Ground-space overlaps and the gap of a qutrit chain with a matrix-product ground state

On an infinite chain with the states |0⟩, |1⟩, |2⟩, Ω has amplitudes ⋯A(s₁)A(s₂)⋯, where
A(0) = [[0,1], [2,0]]
A(1) = [[0,3], [0,2]]
A(2) = [[1,−2], [1,2]]
In H = Σhᵢ, each h projects 2 adjacent sites on the kernel of their density matrix in Ω. Bound the bulk gap Δ.

All bounds are rounded outwards (lower ones down, upper ones up). Percentages come from the printed bounds.

The entries of A(s₁)A(s₂) give the 2-site states that occur in Ω:
(1,1): 2|00⟩ + |02⟩ + 6|10⟩ + 3|12⟩ − 4|20⟩ − |22⟩
(1,2): 2|01⟩ + 2|02⟩ + 6|11⟩ + 6|12⟩ + |20⟩ − |21⟩ − 6|22⟩
(2,1): 2|02⟩ + 4|10⟩ + 2|12⟩ + 4|20⟩ + 3|22⟩
(2,2): 2|00⟩ + 6|01⟩ − 4|02⟩ + 4|11⟩ + 4|12⟩ + |20⟩ + 7|21⟩ + 2|22⟩
They span 4 of 9 dimensions. Products of length 2 span all 2×2 matrices and 3 sites have exactly 4 zero-energy states. So on any longer stretch those differ only by their end indices, and Ω is the infinite chain's only one.

Lower bounds. Let εₘ be the least nonzero level of m consecutive terms with open ends. Terms more than 1 apart commute, so their products are ≥ 0, and ‖h‖ ≤ 1. Squaring the block and adding its translates, as Knabe did, then gives Δ ≥ (mεₘ − 1)/(m − 1). Gosset and Mozgunov's weights j(m + 1 − j) on the terms give (35/32)(ε₅ − 1/7) at m = 5. A semidefinite program also finds a γ for which H² − γH splits into positive m-term pieces and positive distant products, so Δ ≥ γ.
m | largest matrix | εₘ ≥ | Knabe | Gosset–Mozgunov | unknowns in the program | γ | seconds
2 | 27 | 0.3925 | none | none | 15 | 0.141 | 0.01
3 | 81 | 0.3502 | 0.0253 | 0.0697 | 276 | 0.2658 | 0.09
4 | 243 | 0.3240 | 0.0986 | 0.147 | 3003 | 0.270871 | 11
5 | 729 | 0.3093 | 0.136 | 0.182 | – | not run | 0.7

The transfer map E(X) = ΣA(s)XA(s)ᵀ is [[1,−2,−2,14], [1,2,0,2], [1,0,2,2], [5,2,2,8]] on X₁₁,X₁₂,X₂₁,X₂₂. From (x − 2)(x − 14)(x² + 3x − 6) = 0 its top eigenvalue is λ = 14, with left eigenvector L = [[4,1], [1,10]] and right R = [[4,1], [1,4]]. The next in modulus is −4.37, so the correlation length is 0.859.

Inner products of n-site ground states are entries of Eⁿ:
E²: [[67,22,22,118], [13,6,2,34], [13,2,6,34], [49,10,10,142]]
E³: [[701,146,146,1970], [191,54,46,470], [191,46,54,470], [779,206,206,1862]]
E⁴: [[10843,2830,2830,26158], [2641,666,650,6634], [2641,650,666,6634], [10501,2578,2578,26626]]
They fix δ = ‖G_XY G_YZ − G_XYZ‖, where G projects on the zero-energy states of adjacent stretches X, Y, Z. Following Fannes, Nachtergaele and Werner, cover the chain by blocks XY of m terms, s = |X| = |Z| sites apart. Each is at least εₘ(1 − G), and those projectors add up to an operator with gap at least 1 − 2δ. Averaging over the s placements gives Δ ≥ (s/m)εₘ(1 − 2δ):
2+1+2 sites: δ ≤ 0.596, no bound
2+2+2 sites: δ ≤ 0.138, Δ ≥ (2/3)·0.3502·0.724 ≥ 0.169
3+2+3 sites: δ ≤ 0.131, Δ ≥ (3/4)·0.3240·0.738 ≥ 0.179
3+3+3 sites: δ ≤ 0.0445, Δ ≥ (3/5)·0.3093·0.911 ≥ 0.169
Nachtergaele's martingale method instead sorts an excitation by the leftmost site Z at which it leaves the ground space. If YZ has n sites and m terms, X is infinite and δ√n < 1, then Δ ≥ εₘ(1 − δ√n)²/m:
∞+2+1 sites: δ ≤ 0.131, δ√3 ≤ 0.227, Δ ≥ 0.3925·0.773²/2 ≥ 0.117
∞+3+1 sites: δ ≤ 0.0442, δ√4 ≤ 0.089, Δ ≥ 0.3502·0.911²/3 ≥ 0.0968
∞+4+1 sites: δ ≤ 0.0134, δ√5 ≤ 0.03, Δ ≥ 0.3240·0.97²/4 ≥ 0.0762
∞+5+1 sites: δ ≤ 0.00423, δ√6 ≤ 0.011, Δ ≥ 0.3093·0.989²/5 ≥ 0.0605

One site has density matrix [[180,102,105], [102,352,109], [105,109,280]]/812. A single mode Σₓe^(ikx)(Oₓ − ⟨O⟩)Ω is orthogonal to Ω, so Δ is at most its energy f/S, where f and S are the Fourier sums over all x of ⟨O₀†HOₓ⟩ and of the connected Cₓ = ⟨O₀†Oₓ⟩. Cₓ and S come from unrounded values:
O | ⟨O⟩ | C₀, C₁, C₂ | f | k | S | Δ ≤
|0⟩⟨0| | 45/203 | 0.173, −0.0287, 0.0111 | 0.1993 + 0.01026 cos k | π | 0.2617 | 0.723
|0⟩⟨1| | 51/406 | 0.418, 0.0134, 0.00403 | 0.623 − 0.0334 cos k | 0 | 0.452 | 1.31
|0⟩⟨2| | 15/116 | 0.328, −0.0200, 0.00541 | 0.405 − 0.0187 cos k | π | 0.384 | 1.11
|1⟩⟨0| | 51/406 | 0.206, 0.0134, 0.00403 | 0.308 + 0.00839 cos k | 0 | 0.240 | 1.32
|1⟩⟨1| | 88/203 | 0.246, −0.0641, 0.0355 | 0.2213 − 0.04048 cos k | π | 0.4728 | 0.554
|1⟩⟨2| | 109/812 | 0.327, 0.0984, 0.00537 | 0.369 + 0.181 cos k | 0 | 0.540 | 1.02
|2⟩⟨0| | 15/116 | 0.205, −0.0200, 0.00541 | 0.275 − 0.00788 cos k | π | 0.261 | 1.09
|2⟩⟨1| | 109/812 | 0.415, 0.0984, 0.00537 | 0.342 + 0.143 cos k | 0 | 0.629 | 0.772
|2⟩⟨2| | 10/29 | 190/841, −120/5887, −0.00510 | 0.291 − 0.0475 cos k | π/2 | 0.236 | 1.24
Optimizing a plane wave of one tensor that replaces the A's on 1, 2, 3, 4, 5 sites (8, 24, 72, 216, 648 parameters, 3 s) gives Δ ≤ 0.2806, 0.27107, 0.270942, 0.270938, 0.270938 at k = π.

So 0.270871 ≤ Δ ≤ 0.270938, a width of 0.025% of the upper bound. Overlapping blocks reach 66% of the upper bound, and the martingale method 43%.